One electron on the bare nuclei of ammonia

The 4 nuclei of H₃N are fixed by this idealized Z-matrix, in bohr and degrees:
N1
H2 N1 1.95
H3 N1 1.95 H2 106
H4 N1 1.95 H2 106 H3 −110
One nonrelativistic electron in ℝ³ has H = −½Δ − Σ Zᵢ/rᵢ in atomic units. We enclose the deepest levels of this ion, H₃N⁹⁺.

Bounds are rounded outwards (lower ones down, upper ones up). Percentages come from the printed numbers.

Near a nucleus Z, the other 3 attract by Φ + U₁ + U₂ + …, where the multipole Uₗ has the angular mean square (Mₗrˡ)²/(2l+1), so M₁ is the field. Its 1s level should be near e = −Z²/2 − Φ. Distances are shown rounded, but all sums use them unrounded.
N1: Φ = 3×1/1.95 ≈ 1.538, so e ≈ −26.038. The fields, 0.26 from H2, 0.26 from H3 and 0.26 from H4, combine to M₁ = 0.313; M₂ = 0.107 and M₃ = 0.156.

Cutting space into disjoint balls and their exterior, with Neumann conditions, lowers every level. For a nucleus alone in a ball of radius d, the slopes of hydrogen's regular s and p solutions at Zd give floors, in units of Z²: N (d = 0.8) has its first two levels above −0.503×49 and −0.181×49; H (d = 0.6) has no level under −2.557. In N1's ball the others attract by at most Σ Z/(distance − 0.8) ≈ 3×1/1.15, which rounds up to 2.7. The exterior's potential is harmonic, so it is lowest on some ball's surface. For each ball, here are that attraction, the floors under its first two levels, and the floor under the potential on its surface.
ball | others | first | second | surface
N1 | 2.7 | −27.4 | −11.6 | −11.5
H2 (the worst H) | 6.0 | −8.6 | – | −7.7
So at most one level lies under ρ = −11.6, set by N1's second level, and the ground energy is at least −27.4, against −50 for the united atom.

With that count, Temple's lower bound lies about σ²/(−11.6 − e) under the energy of a trial function with variance σ². A plain 1s has σ² ≈ M₁²/Z² + 9M₂²/2Z⁴ + 45M₃²/Z⁶. The factor 1 + Σ Uₗ(1/(lZ²) + r/((l+1)Z)), over l ≤ L, cancels those multipoles and gains about 9M₁²/4Z⁴ + 15M₂²/2Z⁶ + 525M₃²/8Z⁸.
N1: σ² ≈ 0.313²/49 + 0.107²/534 + 0.156²/2614 ≈ 0.0020, and with every remainder bounded it is at most 0.0021, costing 0.0021/14.4 = 0.00015. Polarizing gains 9.2×10⁻⁵ + 7.3×10⁻⁷ + 2.8×10⁻⁷, and leaves σ² ≤ 3.5×10⁻⁵, 1.4×10⁻⁵, 1.8×10⁻⁶ for L = 1, 2, 3.

Temple's and Ritz's bounds take 70 ms of interval arithmetic. The table has the level's enclosure without polarization, its widths before rounding as L grows, and the best enclosure.
level | near | L=0 | widths at L=1, 2, 3 | best | width/Φ
1 | N1 | [−26.03861, −26.03846] | 2×10⁻⁶, 9×10⁻⁷, 1×10⁻⁷ | [−26.0385545, −26.0385543] | 1×10⁻⁵%

To more digits N1's e is in [−26.0384616, −26.0384615], so level 1 lies between 9.27×10⁻⁵ and 9.30×10⁻⁵ below it. The balls' −27.4 was 5.2% too low.